What does it cost to align the spins of U⁷⁰⁺?

U⁷⁰⁺ (titanium-like uranium) has 22 electrons and a fixed nucleus, with H = Σᵢ(−½∇ᵢ² − 92/rᵢ) + W (continuum, nonrelativistic, atomic units), where W sums 1/rᵢⱼ over 231 pairs. Bound the lowest energy E(S) at total spin S = 0, 2, 3, 5, 6, 7, 8, 10 and 11, and compare it with the ground state's, E₀.

Bounds, including those on the percentage cost of full polarization, are rounded outwards (lower ones down, upper ones up). Gaps and percentages come from the printed numbers.

The Hartree–Fock determinant [Ar] 3d⁴ ⁵D gives E₀ ≤ −20375. A multiplet of spin S or more has a component with 11 + S electrons up and 11 − S down, which fill levels separately. Without W, shell n holds n² of each at −4232/n²:

S | up, by shell | down, by shell | Σ 1/(2n²) | E(S) ≥
0 | 1 + 4 + 6 | 1 + 4 + 6 | 8/3 | −22571
2 | 1 + 4 + 8 | 1 + 4 + 4 | 8/3 | −22571
3 | 1 + 4 + 9 | 1 + 4 + 3 | 8/3 | −22571
5 | 1 + 4 + 9 + 2 | 1 + 4 + 1 | 377/144 | −22160
6 | 1 + 4 + 9 + 3 | 1 + 4 | 83/32 | −21954
7 | 1 + 4 + 9 + 4 | 1 + 3 | 5/2 | −21160
8 | 1 + 4 + 9 + 5 | 1 + 2 | 77/32 | −20367
10 | 1 + 4 + 9 + 7 | 1 | 71/32 | −18780
11 | 1 + 4 + 9 + 8 | 0 | 7/4 | −14812

This already excludes S ≥ 8 for the ground state. Smearing the 22 electrons to Gaussians of width s lowers their repulsion, and their difference from a screening charge (charges q shaped like exp(−r²/a²)) has a positive Coulomb energy. Dropping that square gives Onsager's inequality W ≥ Σᵢu(rᵢ) − D, with u(r) = maxₛ[Σq erf(r/√(a² + s²))/r − 1/(√(2π)s)] and D = ΣΣqq′/√(π(a² + a′²)). That leaves independent electrons, whose lowest levels we add up. In −½∇² − 92/r + u with no condition on the spin, (q, a) = (1.8, 0.016), (6.6, 0.048), (13.3, 0.13) gives D ≤ 2171.60 and, per electron, the lower bounds 1s² −3923.70, 2s² −844.76, 2p⁶ −827.65, 3s² −336.72, 3p⁶ −329.15, 3d⁴ −315.87, so E₀ ≥ −18414.64 − 2171.60 ≥ −20587.

Refitting the screening for each S, and taking a determinant of that spin, brackets each excitation energy:

S | determinant | E(S) ≤ | E(S) ≥ | E(S) − E₀
0 | [Ar] 3d⁴ | −20374 | −20587 | 0 to 213
2 | [Ar] 3d⁴ | −20375 | −20587 | 0 to 212
3 | [Ne] 3s² 3p⁵ 3d⁵ | −20363 | −20573 | 0 to 224
5 | [Ne] 3s² 3p³ 3d⁵ 4s 4p | −20070 | −20269 | 106 to 517
6 | [Ne] 3s 3p³ 3d⁵ 4s 4p² | −19913 | −20106 | 269 to 674
7 | 1s² 2s² 2p⁵ 3s 3p³ 3d⁵ 4s 4p³ | −19266 | −19445 | 930 to 1321
8 | 1s² 2s² 2p⁴ 3s 3p³ 3d⁵ 4s 4p³ 4d | −18605 | −18770 | 1605 to 1982
10 | 1s² 2s 2p³ 3s 3p³ 3d⁵ 4s 4p³ 4d³ | −17250 | −17384 | 2991 to 3337
11 | 1s 2s 2p³ 3s 3p³ 3d⁵ 4s 4p³ 4d⁴ | −13455 | −13555 | 6820 to 7132

Here are the certificates for four of these rows. For S = 3, (q, a) = (2, 0.017), (6.6, 0.049), (13.2, 0.13) and D ≤ 2205.22 (the unrounded sum of self-energies near 93.9, 355, 535 and cross terms near 287, 227, 708). For S = 5, (q, a) = (1.7, 0.016), (6, 0.046), (9.8, 0.11), (4.4, 0.23) and D ≤ 2082.54 (the unrounded sum of self-energies near 72.1, 312, 348, 33.6 and cross terms near 236, 169, 36.6, 556, 127, 191). For S = 8, (q, a) = (1.7, 0.016), (4, 0.044), (8.9, 0.1), (7.5, 0.25) and D ≤ 1793.56 (the unrounded sum of self-energies near 72.1, 145, 316, 89.8 and cross terms near 164, 169, 57.4, 368, 133, 280). For S = 11, (q, a) = (2.2, 0.028), (8.2, 0.086), (11.5, 0.23) and D ≤ 1391.89 (the unrounded sum of self-energies near 69.0, 312, 229 and cross terms near 225, 123, 433). Lower bounds on the filled levels:

subshell | S = 3 | S = 5 | S = 8 | S = 11
1s | 1↑ 1↓ −3920.50 | 1↑ 1↓ −3930.17 | 1↑ 1↓ −3959.88 | 1↑ −4026.01
2s | 1↑ 1↓ −842.98 | 1↑ 1↓ −849.54 | 1↑ 1↓ −867.38 | 1↑ −895.89
2p | 3↑ 3↓ −825.59 | 3↑ 3↓ −832.62 | 3↑ 1↓ −852.90 | 3↑ −886.54
3s | 1↑ 1↓ −335.88 | 1↑ 1↓ −339.62 | 1↑ −346.85 | 1↑ −357.12
3p | 3↑ 2↓ −328.23 | 3↑ −332.25 | 3↑ −340.31 | 3↑ −352.01
3d | 5↑ −314.86 | 5↑ −319.40 | 5↑ −328.91 | 5↑ −342.14
4s | empty | 1↑ −180.56 | 1↑ −183.07 | 1↑ −186.96
4p | empty | 1↑ −177.18 | 3↑ −179.96 | 3↑ −184.31
4d | empty | empty | 1↑ −174.77 | 4↑ −179.41

So E(3) ≥ −18367.71 − 2205.22 ≥ −20573, E(5) ≥ −18185.87 − 2082.54 ≥ −20269, E(8) ≥ −16976.17 − 1793.56 ≥ −18770 and E(11) ≥ −12162.90 − 1391.89 ≥ −13555. As −20269 > −20375, every ground state of U⁷⁰⁺ has S ≤ 4. S = 3 is not excluded: its determinant is 12 above the best one, but its gap is 210. Between neighbouring rows the bounds prove E(3) < E(5), E(6) < E(7), E(7) < E(8), E(8) < E(10) and E(10) < E(11).

Each gap, split by evaluating the steps in the determinant, against its exchange energy X (uncertified):

S | gap | smearing loss | dropped square | the rest | X | gap/X
0 | 213 | 96 | 115 | 2 | 233 | 0.91
2 | 212 | 95 | 114 | 3 | 235 | 0.90
3 | 210 | 94 | 114 | 2 | 237 | 0.89
5 | 199 | 89 | 109 | 1 | 232 | 0.86
6 | 193 | 85 | 106 | 2 | 232 | 0.83
7 | 179 | 79 | 99 | 1 | 223 | 0.80
8 | 165 | 72 | 91 | 2 | 215 | 0.77
10 | 134 | 57 | 75 | 2 | 206 | 0.65
11 | 100 | 38 | 61 | 1 | 185 | 0.54

From S = 0 to 11 the antiparallel pairs, which no Fermi hole keeps apart, go from 121 to 0, and the smearing loss from 41% to 21% of X. Full polarization costs between 33.4% and 34.7% of the total binding energy.